Temple's bound for H₅⁴⁺ as a piece of the body-centred cubic lattice

Nuclei 1–5, each of charge 1, are fixed at (0,0,1), (1,1,0), (2,2,1), (2,2,3) and (3,3,2), in units of 3/√3. An electron in ℝ³, at distances r₁, …, r₅ from them, has H = −½Δ − 1/r₁ − … − 1/r₅ in atomic units. We enclose its ground energy E from a trial function's mean ⟨H⟩ and variance σ².

Bounds are rounded outwards (lower ones down, upper ones up), and gaps come from the printed numbers. Each basis's ⟨H⟩ and Eckart's numerator are rounded up, and ρ and Eckart's denominator down.

The point group is Cs, and no two sites are equivalent. The distances, which the sums use unrounded, are
site | to 1 | to 2 | to 3 | to 4 | to 5 | others' charge/distance, summed | ⟨H⟩ in its 1s orbital
1 | 0 | 3 | 4.90 | 6 | 7.55 | 0.837 | −1.33
2 | 3 | 0 | 3 | 5.74 | 6 | 1.01 | −1.50
3 | 4.90 | 3 | 0 | 3.46 | 3 | 1.16 | −1.65
4 | 6 | 5.74 | 3.46 | 0 | 3 | 0.963 | −1.46
5 | 7.55 | 6 | 3 | 3 | 0 | 0.966 | −1.46

The ground state has no node, so the group leaves it unchanged, and all trial functions below are invariant too. If ρ is at most the next level of that symmetry, then ⟨(H−E)(H−ρ)⟩ ≥ 0, so E ≥ ⟨H⟩ − σ²/(ρ − ⟨H⟩) once ⟨H⟩ < ρ. Birman–Schwinger with N Sturmian shells on each of the 5 sites and a bounded tail certifies these floors under the first three such levels:
N | lowest | second | third | time
2 | −2.75 | −2.74 | −2.73 | 60 ms
4 | −1.87 | −1.79 | −1.71 | 70 ms
6 | −1.76 | −1.61 | −1.50 | 0.2 s
8 | −1.73 | −1.57 | −1.46 | 0.5 s
11 | −1.722 | −1.556 | −1.434 | 4.1 s
So take ρ = −1.56.

As a first trial function u, add up
e^(−0.8r₁²);
4e^(−0.8r₂²);
3e^(−0.1r₃²) + 10e^(−0.8r₃²);
3e^(−0.8r₄²);
4e^(−0.8r₅²).
With T = −½Δ and V = T − H, normalized u has ⟨T⟩ = 0.4207, ⟨V⟩ = 2.0632, ‖Tu‖² = 0.645, 2⟨Tu,Vu⟩ = 2.593 and ⟨V²⟩ = 5.030. So ⟨H⟩ is in [−1.6426, −1.6425] and σ² = ‖Hu‖² − ⟨H⟩² ≈ 0.645 − 2.593 + 5.030 − 2.698, from unrounded integrals, is at most 0.385, which gives E ≥ −1.6426 − 0.385/0.0825 ≥ −6.31.

Now give each site Gaussians with exponents 0.02×2.5ʲ, j = 0–31 for s, 1–10 for p, 1–6 for d and 2–4 for f, and keep their combinations of that symmetry; the interval integrals take 23 s. Temple uses the Ritz vector, and Lehmann's bound is Temple's maximized over the basis, which grows in j or in angular momentum, whichever gives the smaller σ². The split is the percentage of σ² within 0.12 of a site, from 0.12 to 1.2, and beyond 1.2 (uncertified).
basis | size | ⟨H⟩ | σ² ≤ | split | Temple | Lehmann | its gap/(−E)
s, j≤3 | 20 | −1.646 | 0.282 | 34/53/13 | −4.93 | −4.74 | 180%
s, j≤6 | 35 | −1.698 | 0.217 | 79/15/6 | −3.28 | −3.03 | 78%
s, j≤10 | 55 | −1.699 | 0.0588 | 69/11/20 | −2.13 | −2.09 | 23%
s, j≤15 | 80 | −1.699 | 0.0221 | 20/26/54 | −1.86 | −1.85 | 8.8%
sp, j≤15 | 180 | −1.7147 | 0.00642 | 63/9/28 | −1.757 | −1.755 | 2.3%
sp, j≤20 | 205 | −1.7147 | 0.00286 | 16/22/62 | −1.734 | −1.732 | 1.0%
spd, j≤20 | 295 | −1.71566 | 0.000579 | 71/7/22 | −1.7194 | −1.7192 | 0.21%
spd, j≤25 | 320 | −1.71566 | 0.000214 | 21/20/59 | −1.7171 | −1.7169 | 0.072%
spdf, j≤25 | 380 | −1.715700 | 7.74×10⁻⁵ | 58/17/25 | −1.71620 | −1.71611 | 0.024%
spdf, j≤31 | 410 | −1.715700 | 3.83×10⁻⁵ | 15/34/51 | −1.71595 | −1.71587 | 0.0099%
In the last row Temple's bound is 3.83×10⁻⁵/0.156 ≈ 0.00025 under ⟨H⟩, and beats the Sturmian floor −1.722.

Raising the top exponent from 4.9 to 191 divides σ² by 3.7 and lifts Temple's bound by 1.2, while the unrounded ⟨H⟩ moves by 0.002. A missing cusp costs variance in proportion to (charge × ψ)² at the site. The best ψ has |ψ| = 0.042 at {1}, |ψ| = 0.17 at {2}, |ψ| = 0.47 at {3}, |ψ| = 0.16 at {4} and |ψ| = 0.19 at {5}, which, counting every site, predicts shares of 1%, 9%, 70%, 8% and 12% (rounded to total 100%); within 0.12 of the sites, the row s, j≤6 has <1%, 10%, 72%, 7% and 11% (rounded to total 100%).

Leaving out some of the 410 functions moves the two unrounded bounds as follows:
left out | ⟨H⟩ rises by | Lehmann falls by
j>10 | 7.6×10⁻⁶ | 0.23
exponents up to 0.05 | 6.7×10⁻⁷ | 7.8×10⁻⁶
p | 0.0010 | 0.019
d | 0.00065 | 0.010
f | 3.5×10⁻⁵ | 0.00072
those on {1} | 0.00040 | 0.00079
those on {2} | 0.0052 | 0.0039
those on {3} | 0.049 | 0.43
those on {4} | 0.0057 | 0.0065
those on {5} | 0.0067 | 0.0084

The second level's floor from N = 4, −1.79, is under E itself and can't serve as ρ. With ρ = −1.61 from N = 6, Temple's last gap would be 0.00036 in place of 0.00025. Lehmann's method with two levels under ρ = −1.44 gives E ≥ −1.71580. Its floor for the second level of this symmetry, with the second Ritz value, puts that level in [−1.54672, −1.54653], which is [0.16898, 0.16927] above E. By Eckart's inequality, at most (⟨H⟩ − E)/(ρ − E) ≤ 0.00010/0.155 ≤ 0.00065 of the last Ritz vector's squared norm lies outside the true state. Altogether −1.7158 ≤ E ≤ −1.7157.